Testing a 2-RDM bound against second-order perturbation theory: 8 electrons in 8 orbitals of the ethylenechloronium ion with its C1–Cl bond stretched to 2.40 Å

The ethylenechloronium ion (C₂H₄Cl⁺, SMILES C1C[Cl+]1, with its heavy atoms numbered from the left), with its C1–Cl bond stretched from 1.80 to 2.40 Å. Bond lengths in Å: C2–Cl 1.90; C1–H4, C1–H5 1.09. We keep 8 electrons in 8 localized RHF/6-31G orbitals, and freeze the other 24. Filled in the mean field: 1 = σ(C1–H4), 2 = σ(C1–H5), 3 = σ(C2–Cl), 4 = p(Cl). Empty: 5 = p(C1), 6 = σ*(C2–Cl), 7 = σ*(C1–H4), 8 = σ*(C1–H5).

H = Σ h_pq E_pq + ½ Σ (pq|rs)(E_pq E_rs − δ_qr E_ps), where E_pq = a_p†a_q + b_p†b_q, and a and b annihilate up and down electrons. Our bounds are for this finite model, defined by these rounded integrals, with h_pq = h_qp, (pq|rs) = (qp|rs) = (rs|pq) and all others zero. Repulsion integrals under 15 were replaced by their mean field. All energies are in millihartree.
h11 = −3504, h22 = −3504, h33 = −3236, h44 = −2818, h55 = −3159, h66 = −2531, h77 = −2508, h88 = −2508, h12 = −140, h13 = −12, h14 = 15, h15 = 32, h17 = −313, h18 = −55, h23 = −12, h24 = 15, h25 = 32, h27 = −55, h28 = −313, h34 = 69, h35 = 138, h36 = 64, h45 = −142, h46 = 19, h56 = 58, h57 = 9, h58 = 9, h67 = 4, h68 = 4, h78 = −51
(11|11) = 712, (11|22) = 426, (11|33) = 258, (11|44) = 209, (11|55) = 487, (11|66) = 236, (11|77) = 648, (11|88) = 409, (22|22) = 712, (22|33) = 258, (22|44) = 209, (22|55) = 487, (22|66) = 236, (22|77) = 409, (22|88) = 648, (33|33) = 508, (33|44) = 399, (33|55) = 325, (33|66) = 478, (33|77) = 247, (33|88) = 247, (44|44) = 507, (44|55) = 268, (44|66) = 374, (44|77) = 201, (44|88) = 201, (55|55) = 553, (55|66) = 298, (55|77) = 452, (55|88) = 452, (66|66) = 505, (66|77) = 228, (66|88) = 228, (77|77) = 652, (77|88) = 391, (88|88) = 652
(12|12) = 18, (15|15) = 43, (17|17) = 158, (18|18) = 20, (25|25) = 43, (27|27) = 20, (28|28) = 158, (34|34) = 28, (35|35) = 42, (36|36) = 128, (45|45) = 30, (46|46) = 18, (56|56) = 15, (57|57) = 25, (58|58) = 25, (78|78) = 17
(11|12) = 16, (11|17) = 15, (11|27) = 27, (11|28) = 103, (11|34) = −24, (11|35) = −71, (11|36) = 25, (11|45) = 58, (11|56) = 17, (22|12) = 16, (22|17) = 103, (22|18) = 27, (22|28) = 15, (22|34) = −24, (22|35) = −71, (22|36) = 25, (22|45) = 58, (22|56) = 17, (33|17) = 36, (33|28) = 36, (33|34) = 16, (33|35) = 54, (33|45) = −15, (44|15) = −16, (44|17) = 19, (44|25) = −16, (44|28) = 19, (44|35) = 47, (44|36) = −90, (44|45) = −60, (44|46) = −19, (44|56) = −26, (55|17) = 112, (55|28) = 112, (55|34) = −27, (55|35) = −71, (55|36) = 21, (55|45) = 56, (55|56) = 15, (66|17) = 30, (66|28) = 30, (66|34) = 22, (66|35) = 57, (66|36) = 47, (66|45) = −16, (66|56) = 15, (77|17) = −32, (77|27) = 22, (77|28) = 97, (77|34) = −21, (77|35) = −64, (77|36) = 24, (77|45) = 52, (77|56) = 16, (88|17) = 97, (88|18) = 22, (88|28) = −32, (88|34) = −21, (88|35) = −64, (88|36) = 24, (88|45) = 52, (88|56) = 16
(12|18) = 16, (12|27) = 16, (15|25) = 22, (15|57) = 29, (15|58) = 15, (17|28) = 41, (17|35) = −23, (17|45) = 17, (18|78) = 16, (25|57) = 15, (25|58) = 29, (27|78) = 16, (28|35) = −23, (28|45) = 17, (34|46) = −16, (35|45) = −26, (36|45) = 31, (36|46) = 18, (36|56) = 40

To see why a bound on the energy E of the lowest singlet is loose, we weaken the correlation. Let F = Σ ε_p n_p, where ε is the diagonal of the Fock matrix, and replace H by F + λ(H − F). Does the bound get the energy right to second order in λ, and which conditions make it do so? The variational 2-RDM (two-electron reduced density matrix) lower bound, or bootstrap, is a semidefinite program. Its unknowns are the one- and two-body moments (expectation values), and it minimizes ⟨H⟩ under conditions that the true state meets. The moments that it finds, the minimizer, need not be those of any state. They can be taken real, and averaged over spin rotations. We start with the sum rules ⟨N⟩ = 8, ⟨E_pq N⟩ = 8⟨E_pq⟩ and ⟨S²⟩ = 0, and with ⟨O†O⟩ ≥ 0 for every O that removes two electrons (the P condition), adds two (Q) or moves one (G). At each step we try further conditions, shortlist them by their results, and from that list keep the cheapest that gains at least three quarters as much as the best, as λ → 0 when we aim at weak coupling and otherwise at λ = 1. But if we aim at weak coupling and some get the second order right, we keep the cheapest of those.

For orbital 1, say, α1 = a1†a1, β1 = b1†b1, α1′ = 1 − α1, n1 = E11, m1 = 2 − n1, S1 is its spin, and z1, s1 and d1 project on zero, single and double occupation. A configuration lists the number of electrons in each orbital. The upper bound comes from a trial state, here the lowest singlet eigenvector, at −16802.366. Its main configurations, with their weights rounded down, are 22220000 94.7%, 22020200 1.0%, 22211000 0.76%, 02220020 0.70%, 20220002 0.70%, 22111100 0.47%. Numbers are computed in floating point unless they are called proved. Proved bounds are rounded outwards. Unproved energies and gains can be off by 1 in their last digit, as we round them so that they add up. Working uses the printed numbers, an expectation value given without working uses the unrounded moments, and a 0 may be a small number rounded.

The ε_p = h_pp + Σ_i [2(pp|ii) − (pi|pi)], summed over filled i, are −1024, −1024, −926, −705, −183, −29, 324 and 324. The mean-field determinant has ⟨H⟩ = −16741.
Second-order perturbation theory lowers the energy by λ² times the sum over excitations of a squared matrix element divided by the rise in F. That is 158²/2696 ≈ 9.26 for 11→77, 158²/2696 ≈ 9.26 for 22→88, 128²/1794 ≈ 9.13 for 33→66, 4·31²/1419 ≈ 2.71 for 34→56, 4·41²/2696 ≈ 2.49 for 12→78, 42²/1486 ≈ 1.19 for 33→55, 43²/1682 ≈ 1.10 for 11→55, 43²/1682 ≈ 1.10 for 22→55 and 6.74 for the rest, which add up to 42.98.

At λ = 1, ½ and ¼, the lowest singlet's energy less the determinant's, divided by λ², is −61.366, −49.793 and −46.009. The gaps that P, Q and G leave, divided by λ², are 8.738, 4.463 and 3.566. Their limit as λ → 0 comes from another semidefinite program, for the first- and second-order changes in the moments, and is 3.166. It isn't zero, so P, Q and G get even the second-order energy wrong.

Step 1. We aim at weak coupling, and look at λ = ¼, with the lowest eigenvector there as the trial state. We show a few of the moments, rounded, in units of 10⁻⁵. We mostly pick ones that differ a lot from the trial state's, or that a test below depends on.
moment | meaning | trial state | minimizer
d5 | p(C1) doubly occupied | 28 | 41
m1n6 | holes in σ(C1–H4) times electrons in σ*(C2–Cl) | 0 | 76
m2n6 | holes in σ(C1–H5) times electrons in σ*(C2–Cl) | 0 | 76
m4n6 | holes in p(Cl) times electrons in σ*(C2–Cl) | 23 | 61
S3·S5 | spin correlation of σ(C2–Cl) and p(C1) | −5 | 0
E51E52 | electrons from σ(C1–H4) to p(C1) and from σ(C1–H5) to p(C1) | −683 | −1413
E63E54 | electrons from σ(C2–Cl) to σ*(C2–Cl) and from p(Cl) to p(C1) | −2328 | −2757
Against the trial state, the minimizer changes the terms of H that move no electrons by +0.223. Among the others, it saves most on moving two electrons from σ(C1–H4) and σ(C1–H5) to p(C1) (−0.080), then two electrons from σ(C2–Cl) and p(Cl) to p(C1) and σ*(C2–Cl) (−0.066), then two electrons from σ(C1–H4) and σ(C2–Cl) to p(C1) and σ*(C1–H4) (−0.038).
With K = n5 + n6 + n7 + n8 electrons excited, ⟨K(K − 1)⟩/⟨K⟩ would be 1 for double excitations alone. It is 1.00 in the trial state and 2.76 in the minimizer, whose excitations come in larger bunches.

To leading order, a double excitation's probability is the square of its amplitude, the moment that moves two electrons from given filled to given empty spin orbitals. So the sum of those squares, divided by half the number of excited electrons, should be at most 1 to that order. It is 0.995 in the trial state and 1.127 in the minimizer, which gets more amplitude than it pays for in excited electrons.

To find the numbered tests, we scan thousands of simple inequalities at the minimizer, and pick a few that it breaks, favouring short ones with a large estimated gain.

(1) W = 3 S4·S5 + S3·S5 vanishes unless p(C1) has an unpaired electron. If only orbital 4 has one too, W ≥ −9/4, and if only 3 has, W ≥ −¾. If both have, W is 1 in the quartet and −1 ± ½√7 in the doublets. So, rounding down, W ≥ −(19/8) s5.
⟨(19/8) s5 + 3 S4·S5 + S3·S5⟩ = (19/8)(8) + 3(−12) + 0 = −17, which is impossible. The trial state gives 13.5. Mixing in 17/30.5 ≈ 56% of the trial state would repair it, so alone it can close at most that much of the gap.

(2) An odd number of electrons in σ(C2–Cl), p(Cl) and σ*(C2–Cl) leaves a net spin. With Y = m3 + m4 − n6 − 1 and T = S3 + S4 + 2 S5 + S6, Y + 2Tz is odd, so its square is at least 1, and averaging over rotations gives 3Y² + 4T² ≥ 3.
⟨Y²⟩ = ⟨1 − m3 − m4 + 3 n6 + 2 z3 + 2 z4 + 2 d6 + 2 m3m4 − 2 m3n6 − 2 m4n6⟩ = 100000 − 114 − 68 + 3(104) + 2(46) + 2(12) + 2(46) + 2(39) − 2(190) − 2(61) = 99914
⟨T²⟩ = ⟨¾ s3 + ¾ s4 + 3 s5 + ¾ s6 + 2 S3·S4 + 4 S3·S5 + 2 S3·S6 + 4 S4·S5 + 2 S4·S6 + 4 S5·S6⟩ = ¾(22) + ¾(44) + 3(8) + ¾(13) + 2(−9) + 4(0) + 2(−12) + 4(−12) + 2(1) + 4(2) = 3.25
⟨3Y² + 4T² − 3⟩ = 3(99914) + 4(3.25) − 300000 = −245, which is impossible. The trial state gives 0.

Erdahl's T1 condition is ⟨O†O + OO†⟩ ≥ 0 for any sum O of products of three annihilators. The three-body terms cancel. T2 is like T1, but for products of a creator followed by two annihilators. T2′ extends T2 by letting each of its two squares add its own single annihilators, on any of the same orbitals, to O. Three sets in braces give the orbitals for each of O's three factors. Doublet or quartet limits O to that spin. We can ask that a few orbitals have a positive reduced density matrix, with only the electron numbers and spins that the other orbitals can complete. Its higher moments are new unknowns, shared with any other condition on those orbitals. Three-positivity is ⟨O†O⟩ ≥ 0 for every O with terms of degree one and three, with the three-body moments as new unknowns.
A condition's cost is its number of Lagrange multipliers: one for an equation or inequality, and r(r + 1)/2 for each spin block with r rows, which makes 6304 for P, Q and G.
Several candidates are chosen in advance, with each factor on all the filled or all the empty orbitals. They include two blocks of T2′ that we already expect, together, to get the second order right. To search for good orbitals for another condition, we estimate the gains of many choices at the λ that we look at, solve with up to three of the most promising, and list the best at that λ. Other candidates may just take the orbitals of a numbered test. In all we solve with 16 conditions, and list 12.
condition | cost | gap/λ² at 1 | at ½ | at ¼ | as λ → 0
(1) alone | 1 | 8.738 | 4.242 | 3.397 | 3.120
density matrix of {3,4,5,6} | 945 | 4.623 | 1.768 | 1.368 | 1.208
three-positivity on {3,4,6} | 1094 | 7.035 | 3.325 | 2.675 | 2.570
T2′ on {3,4,5}†{3,5,6}{4,5,6} | 1446 | 6.205 | 2.655 | 2.000 | 1.760
quartet T1 | 1596 | 6.861 | 3.464 | 2.956 | 2.776
T2′ on {3,4,5}†{3,4,5,6}{3,4,5,6} | 1767 | 6.111 | 2.605 | 1.956 | 1.718
T1 on {1,2,3,4}{1,2,3,4}{5,6,7,8} | 2380 | 6.846 | 2.967 | 2.308 | 2.023
T2 on {5,6,7,8}†{1,2,3,4}{1,2,3,4} | 2380 | 8.738 | 4.463 | 3.566 | 3.166
T2′ on {1,2,3,4}†{5,6,7,8}{5,6,7,8} | 3540 | 6.432 | 1.718 | 0.780 | 0.227
T2′ on {5,6,7,8}†{1,2,3,4}{1,2,3,4} | 3540 | 8.333 | 3.132 | 1.887 | 1.207
T2′ on {1,2,3,4}†{5,6,7,8}{5,6,7,8} plus T2′ on {5,6,7,8}†{1,2,3,4}{1,2,3,4} | 7080 | 6.409 | 1.707 | 0.707 | 0.000
T2 on {1,2,3,4}†{1,2,3,4}{5,6,7,8} | 10336 | 6.565 | 2.726 | 1.998 | 1.633
The cheapest that gets the second order right, to these digits, is T2′ on {1,2,3,4}†{5,6,7,8}{5,6,7,8} plus T2′ on {5,6,7,8}†{1,2,3,4}{1,2,3,4}. We keep T2′ on {1,2,3,4}†{5,6,7,8}{5,6,7,8} plus T2′ on {5,6,7,8}†{1,2,3,4}{1,2,3,4}.

Step 2. We aim at full strength, and look at λ = 1. The unit is now 10⁻⁴.
moment | meaning | trial state | minimizer
n5 | electrons in p(C1) | 338 | 555
m3n6 | holes in σ(C2–Cl) times electrons in σ*(C2–Cl) | 493 | 606
m4n6 | holes in p(Cl) times electrons in σ*(C2–Cl) | 87 | 247
n5n6 | electrons in p(C1) times electrons in σ*(C2–Cl) | 59 | 343
E53 | an electron from σ(C2–Cl) to p(C1) | −238 | −283
Against the trial state, the minimizer changes the terms of H that move no electrons by +11.61. Among the others, it saves most on moving an electron from σ(C2–Cl) to p(C1) (−2.01), then two electrons from σ(C2–Cl) and p(Cl) to p(C1) and σ*(C2–Cl) (−1.52), then two electrons from σ(C2–Cl) and p(Cl) to p(C1) (−1.31).
⟨K(K − 1)⟩/⟨K⟩ is 2.34, against 0.98 in the trial state.

(3) An odd number of electrons in σ(C2–Cl), p(Cl) and σ*(C2–Cl) leaves a net spin. With Y = m3 + m4 − n6 − 1 and T = S3 + S4 + S6, Y + 2Tz is odd, so 3Y² + 4T² ≥ 3.
⟨Y²⟩ = ⟨1 − m3 − m4 + 3 n6 + 2 z3 + 2 z4 + 2 d6 + 2 m3m4 − 2 m3n6 − 2 m4n6⟩ = 10000 − 423 − 400 + 3(345) + 2(143) + 2(46) + 2(145) + 2(149) − 2(606) − 2(247) = 9472
⟨T²⟩ = ⟨¾ s3 + ¾ s4 + ¾ s6 + 2 S3·S4 + 2 S3·S6 + 2 S4·S6⟩ = ¾(137) + ¾(309) + ¾(56) + 2(−59) + 2(−42) + 2(30) = 234.5
⟨3Y² + 4T² − 3⟩ = 3(9472) + 4(234.5) − 30000 = −646, which is impossible. The trial state gives 2.

(4) This tests the spins and occupations of σ(C2–Cl), p(Cl) and σ*(C2–Cl) with the T1 operators u = a3a4b6 and v = b3a4a6, writing (u,v) for ⟨u†v + vu†⟩.
(u,u) = ⟨α3α4β6 + α3′α4′β6′⟩ = ⟨½ n6 + ¼ m3m4 − ¼ m3n6 − ¼ m4n6 + ⅓ S3·S4 − ⅓ S3·S6 − ⅓ S4·S6⟩ = ½(345) + ¼(149) − ¼(606) − ¼(247) + ⅓(−59) − ⅓(−42) − ⅓(30) ≈ −19.2, which is already impossible
(v,v) = ⟨β3α4α6 + β3′α4′α6′⟩ = ⟨½ n6 + ¼ m3m4 − ¼ m3n6 − ¼ m4n6 − ⅓ S3·S4 − ⅓ S3·S6 + ⅓ S4·S6⟩ = ½(345) + ¼(149) − ¼(606) − ¼(247) − ⅓(−59) − ⅓(−42) + ⅓(30) ≈ 40
(u,v) = ⟨−a3†b6†b3a6⟩ = ⟨⅔ S3·S6⟩ = ⅔(−42) = −28
For O = 2u + v, (O,O) = 4(−19.2) + 40 + 4(−28) ≈ −149, which is impossible. The trial state gives 34.

We solve with 9 conditions, and list 7.
condition | cost | gap/λ² at 1 | at ½ | at ¼ | as λ → 0
(3) alone | 1 | 5.989 | 1.369 | 0.555 | 0.000
T1 on {3}{4}{6} | 4 | 5.827 | 1.369 | 0.555 | 0.000
density matrix of {3,4,5,6} | 945 | 3.126 | 0.780 | 0.316 | 0.000
quartet T2 on {1,5,6,8}†{1,2,3,4,6}{2,3,4,5,6,8} | 3240 | 5.196 | 1.303 | 0.552 | 0.000
doublet T2 on {1,3,4,5,6}†{3,4,5}{1,3,4,5,6} | 5565 | 5.314 | 1.266 | 0.537 | 0.000
T2 on {5,6,7,8}†{1,2,3,4}{5,6,7,8} | 10336 | 5.581 | 1.255 | 0.521 | 0.000
T2 on {1,2,3,4}†{1,2,3,4}{5,6,7,8} | 10336 | 5.473 | 1.451 | 0.601 | 0.000
We keep the density matrix of {3,4,5,6}.

Step 3. We aim at full strength, and look at λ = 1.
moment | meaning | trial state | minimizer
m1m2 | holes in σ(C1–H4) times holes in σ(C1–H5) | 21 | 163
m2n8 | holes in σ(C1–H5) times electrons in σ*(C1–H5) | 322 | 373
n5n7 | electrons in p(C1) times electrons in σ*(C1–H4) | 22 | 225
n5n8 | electrons in p(C1) times electrons in σ*(C1–H5) | 22 | 225
E63E54 | electrons from σ(C2–Cl) to σ*(C2–Cl) and from p(Cl) to p(C1) | −1347 | −1490
Against the trial state, the minimizer changes the terms of H that move no electrons by +7.15. Among the others, it saves most on moving two electrons from σ(C2–Cl) and p(Cl) to p(C1) and σ*(C2–Cl) (−0.88), then a pair from σ(C1–H4) to σ*(C1–H4) (−0.86), then a pair from σ(C1–H5) to σ*(C1–H5) (−0.86).
⟨K(K − 1)⟩/⟨K⟩ is 1.99, against 0.98 in the trial state.

(5) This tests the amplitude for moving a pair from σ(C1–H4) to σ(C1–H5) with the T2 operators u = b1†a2a8, v = b8†a2a8 and w = b2†a1a8.
(u,u) = ⟨β1′α2α8 + β1α2′α8′⟩ = ⟨½ m2 − ¼ m1m2 + ¼ m1n8 − ¼ m2n8 + ⅓ S1·S2 + ⅓ S1·S8 + ⅓ S2·S8⟩ = ½(228) − ¼(163) + ¼(110) − ¼(373) + ⅓(1) + ⅓(−11) + ⅓(−16) ≈ −1.2, which is already impossible
(v,v) = ⟨α2α8β8′ + α2′α8′β8⟩ = ⟨½ n8 − d8 + ⅔ S2·S8⟩ = ½(198) − 83 + ⅔(−16) ≈ 5.3
(w,w) = ⟨α1β2′α8 + α1′β2α8′⟩ = ⟨½ m1 − ¼ m1m2 − ¼ m1n8 + ¼ m2n8 + ⅓ S1·S2 + ⅓ S1·S8 + ⅓ S2·S8⟩ = ½(228) − ¼(163) − ¼(110) + ¼(373) + ⅓(1) + ⅓(−11) + ⅓(−16) ≈ 130
(u,v) = ⟨b8†b1α2′ − b8†b1α8⟩ = ⟨−½ E81n8 + ⅓ E81m2 − ⅙ E82E21⟩ = −½(2) + ⅓(36) − ⅙(10) ≈ 9.3
(u,w) = ⟨−a2†b2†b1a1⟩ = ⟨−½ E21²⟩ = −½(84) = −42
(v,w) = ⟨−a1†b8†b2a2⟩ = ⟨−½ E12E82⟩ = −½(11) = −5.5
For O = 4u − 2v + w, (O,O) = 16(−1.2) + 4(5.3) + 130 − 16(9.3) + 8(−42) − 4(−5.5) ≈ −331, which is impossible. The trial state gives 169.

We solve with 8 conditions, and list 7.
condition | cost | gap/λ² at 1 | at ½ | at ¼ | as λ → 0
(5) for every choice of orbitals | 336 | 2.940 | 0.733 | 0.308 | 0.000
quartet T1 | 1596 | 2.906 | 0.702 | 0.275 | 0.000
T1 on {1,2,3,4}{1,2,3,4}{5,6,7,8} | 2380 | 2.830 | 0.687 | 0.279 | 0.000
T1 on {1,2,3,4}{5,6,7,8}{5,6,7,8} | 2380 | 2.840 | 0.655 | 0.264 | 0.000
three-positivity on {1,2,7,8} | 5732 | 1.731 | 0.363 | 0.137 | 0.000
T2 on {5,6,7,8}†{1,2,3,4}{5,6,7,8} | 10336 | 2.958 | 0.675 | 0.265 | 0.000
T1 on {1,2,4,5}{1,2,3,4,7,8}{1,2,3,4,6,7,8} | 10831 | 1.723 | 0.480 | 0.192 | 0.000
We keep three-positivity on {1,2,7,8}.

Step 4. We aim at full strength, and look at λ = 1.
moment | meaning | trial state | minimizer
m1m4 | holes in σ(C1–H4) times holes in p(Cl) | 13 | 152
n5n7 | electrons in p(C1) times electrons in σ*(C1–H4) | 22 | 191
n5n8 | electrons in p(C1) times electrons in σ*(C1–H5) | 22 | 191
E71² | a pair from σ(C1–H4) to σ*(C1–H4) | −1704 | −1740
E63E54 | electrons from σ(C2–Cl) to σ*(C2–Cl) and from p(Cl) to p(C1) | −1347 | −1461
Against the trial state, the minimizer changes the terms of H that move no electrons by +4.61. Among the others, it saves most on moving two electrons from σ(C2–Cl) and p(Cl) to p(C1) and σ*(C2–Cl) (−0.70), then a pair from σ(C1–H4) to σ*(C1–H4) (−0.57), then a pair from σ(C1–H5) to σ*(C1–H5) (−0.57).
⟨K(K − 1)⟩/⟨K⟩ is 1.76, against 0.98 in the trial state.

Braces limit O to some orbitals.
condition | cost | gap/λ² at 1 | at ½ | at ¼ | as λ → 0
T1 on {1,2,3,4}{1,2,3,4}{5,6,7,8} | 2380 | 1.699 | 0.309 | 0.101 | 0.000
T1 on {1,2,3,4}{5,6,7,8}{5,6,7,8} | 2380 | 1.650 | 0.280 | 0.086 | 0.000
quartet T2 on {1,2,3,4,5,6,7} | 10878 | 1.310 | 0.218 | 0.064 | 0.000
all of T1 | 15792 | 0.870 | 0.163 | 0.048 | 0.000
T2 on {1,2,3,4,5,6,7}†{1,2,4,5,7}{1,2,4,5,7} | 17885 | 1.448 | 0.257 | 0.082 | 0.000
We keep all of T1.

At λ = 1 the gap is now 0.870, and the error in the second-order energy has gone from 3.166 to 0.000. Leaving out each addition in turn would lose 0.085, 0.695, 0.322 and 0.861 at λ = 1. For comparison, P, Q and G would leave 2.793 with all of T1 at a cost of 15792, or 0.114 with all of T2′ at a cost of 164856.

For the conditions that we kept, the Lagrange multipliers write H as a constant plus terms with nonnegative expectation values (a sum-of-squares certificate, too long to print). Rounding them and the trial state, checking in exact arithmetic and rounding the result outwards proves −16803.237 ≤ E ≤ −16802.366.
Evaluating the certificate in the trial state shows where the remaining gap is, rounded so as to add up: 0.010 in P, 0.013 in Q, 0.439 in G, 0.055 in T2′ on {1,2,3,4}†{5,6,7,8}{5,6,7,8} plus T2′ on {5,6,7,8}†{1,2,3,4}{1,2,3,4}, 0.034 in the density matrix of {3,4,5,6}, 0.076 in three-positivity on {1,2,7,8} and 0.243 in all of T1.